Testing second-order perturbation theory for a cosine potential between two walls

(a) A particle on 0 < θ < π, with ψ = 0 at both ends, has H = −d²/dθ² + V with V = −3 cos θ − 2 cos 3θ (ħ²/2m = 1). E₀ is its lowest energy. Let C be the energy through second order in P = V. First order is too high and the second-order term is negative, which suggests E₀ ≥ C. Prove or refute this.
(b) As in (a), with V = −4 cos θ − 2 cos 3θ.

Bounds are rounded outwards (lower ones down, upper ones up). Gaps and percentages come from the rounded numbers as printed.

(a) Writing ψ = f(θ) sin θ turns H into −∇² + V on f, where ∇²f = f″ + 2f′ cot θ, with weight sin²θ, and V gains the constant 1. With c = cos θ ∈ [−1, 1] and the constant 1 included, V = −8c³ + 3c + 1.

Without P = 3c − 8c³ the state is φ = 1, at energy 1. Averaging over the normalized measure, ⟨cⁿ⁺²⟩/⟨cⁿ⟩ = (n + 1)/(n + 4) and odd moments vanish, so ⟨c²⟩ = 1/4, ⟨c⁴⟩ = 1/8 and ⟨c⁶⟩ = 5/64. Then the first order is ⟨−8c³ + 3c⟩ = 0. The correction gφ solves −∇²g = 8c³ − 3c, and matching powers gives g = 8c³/15 + c/15. The second order is
  ⟨gP⟩ = ⟨−64c⁶/15 + 16c⁴/15 + c²/5⟩ = −1/3 + 2/15 + 1/20 = −3/20
so C = 1 − 3/20 = 17/20 = 0.85.

Take f = 1 + c²/5 + 3c³/5, so that f′ = (−9c²/5 − 2c/5) sin θ. Averaging over the normalized measure, ⟨cⁿ⁺²⟩/⟨cⁿ⟩ = (n + 1)/(n + 4) and odd moments vanish, so ⟨c²⟩ = 1/4, ⟨c⁴⟩ = 1/8, ⟨c⁶⟩ = 5/64 and ⟨c⁸⟩ = 7/128. Then
  norm = ⟨9c⁶/25 + 6c⁵/25 + c⁴/25 + 6c³/5 + 2c²/5 + 1⟩ = 9/320 + 1/200 + 1/10 + 1 = 1813/1600
  kinetic = ⟨−81c⁶/25 − 36c⁵/25 + 77c⁴/25 + 36c³/25 + 4c²/25⟩ = −81/320 + 77/200 + 1/25 = 11/64
  potential = ⟨−72c⁹/25 − 48c⁸/25 + 19c⁷/25 − 213c⁶/25 − 71c⁵/25 + 91c⁴/25 − 28c³/5 + 2c²/5 + 3c + 1⟩ = −21/200 − 213/320 + 91/200 + 1/10 + 1 = 251/320
and E₀ ≤ (11/64 + 251/320)/(1813/1600) = 1530/1813 < 0.8440. That is less than C, so the claim is false.

A valid lower bound. For real W(θ), integrating ‖f′ + Wf‖² by parts gives H = A†A + U, with A = d/dθ + W and U = V + div W − W², where div W = W′ + 2W cot θ. As A†A ≥ 0, E₀ ≥ inf U, and a number lies under U if the difference can be written with no negative term. With W = (bc² + ac) sin θ, U = b²c⁶ + 2abc⁵ + (a² − b²)c⁴ + (−2ab + 5b − 8)c³ + (4a − a²)c² + (3 − 2b)c + 1 − a, and inf U is largest near a = 0.326 and b = 1.46. For W = (3c²/2 + c/3) sin θ,
  div W = 15c³/2 + 4c²/3 − 3c − 1/3 and W² = −9c⁶/4 − c⁵ + 77c⁴/36 + c³ + c²/9
  U = 9c⁶/4 + c⁵ − 77c⁴/36 − 3c³/2 + 11c²/9 + 2/3
  U − 2/3 = 9c⁶/4 + c⁵ − 77c⁴/36 − 3c³/2 + 11c²/9 = (9/4)c²(c² + 2c/9 − 5/8)² + (9/16)c²(c − 7/9)² + 7c²/2304 ≥ 0
so E₀ ≥ 2/3 > 0.6666.

So 0.6666 ≤ E₀ ≤ 0.8440, a gap of 3.0% of the zero-point energy (5.84). Numerically (uncertified) E₀ ≈ 0.83590. On the same scale the lower bound misses it by 2.9%, and the upper by 0.14%. C = 0.85 lies above the numerical E₀ by 0.24% of that scale.

(b) With c = cos θ ∈ [−1, 1] and the constant 1 included, V = −8c³ + 2c + 1.

Without P = 2c − 8c³ the state is φ = 1, at energy 1. Averaging over the normalized measure, ⟨cⁿ⁺²⟩/⟨cⁿ⟩ = (n + 1)/(n + 4) and odd moments vanish, so ⟨c²⟩ = 1/4, ⟨c⁴⟩ = 1/8 and ⟨c⁶⟩ = 5/64. Then the first order is ⟨−8c³ + 2c⟩ = 0. The correction gφ solves −∇²g = 8c³ − 2c, and matching powers gives g = 8c³/15 + 2c/5. The second order is
  ⟨gP⟩ = ⟨−64c⁶/15 − 32c⁴/15 + 4c²/5⟩ = −1/3 − 4/15 + 1/5 = −2/5
so C = 1 − 2/5 = 3/5 = 0.6.

Take f = 1 + c/2 + c²/2 + c³/2, so that f′ = (−3c²/2 − c − 1/2) sin θ. Averaging over the normalized measure, ⟨cⁿ⁺²⟩/⟨cⁿ⟩ = (n + 1)/(n + 4) and odd moments vanish, so ⟨c²⟩ = 1/4, ⟨c⁴⟩ = 1/8, ⟨c⁶⟩ = 5/64 and ⟨c⁸⟩ = 7/128. Then
  norm = ⟨c⁶/4 + c⁵/2 + 3c⁴/4 + 3c³/2 + 5c²/4 + c + 1⟩ = 5/256 + 3/32 + 5/16 + 1 = 365/256
  kinetic = ⟨−9c⁶/4 − 3c⁵ − c⁴/4 + 2c³ + 9c²/4 + c + 1/4⟩ = −45/256 − 1/32 + 9/16 + 1/4 = 155/256
  potential = ⟨−2c⁹ − 4c⁸ − 11c⁷/2 − 43c⁶/4 − 8c⁵ − 17c⁴/4 − 4c³ + 13c²/4 + 3c + 1⟩ = −7/32 − 215/256 − 17/32 + 13/16 + 1 = 57/256
and E₀ ≤ (155/256 + 57/256)/(365/256) = 212/365 < 0.581. That is less than C, so the claim is false.

A valid lower bound. With W = (kc² + bc + a) sin θ, U = k²c⁶ + 2bkc⁵ + (2ak + b² − k²)c⁴ + (2ab − 2bk + 5k − 8)c³ + (a² − 2ak − b² + 4b)c² + (−2ab + 3a − 2k + 2)c − a² − b + 1, and inf U is largest near a = 0.452, b = 0.277 and k = 1.32. For W = (32c²/25 + 3c/10 + 11/25) sin θ,
  div W = 32c³/5 + 6c²/5 − 31c/25 − 3/10 and W² = −1024c⁶/625 − 96c⁵/125 + 211c⁴/500 + 63c³/125 + 2557c²/2500 + 33c/125 + 121/625
  U = 1024c⁶/625 + 96c⁵/125 − 211c⁴/500 − 263c³/125 + 443c²/2500 + 62c/125 + 633/1250
  U − 2/5 = (c − 3/4)²[(c + 1/4)²[(1024/625)(c + 47/64)² + 264743/232500] + (38809/232500)(c + 383/788)²] + c²/32 + (c/10000 + 8399/640000) ≥ 0
so E₀ ≥ 2/5 = 0.4.

So 0.400 ≤ E₀ ≤ 0.581, a gap of 2.8% of the zero-point energy (6.56). Numerically (uncertified) E₀ ≈ 0.5609. On the same scale the lower bound misses it by 2.5%, and the upper by 0.31%. C = 0.6 lies above the numerical E₀ by 0.60% of that scale.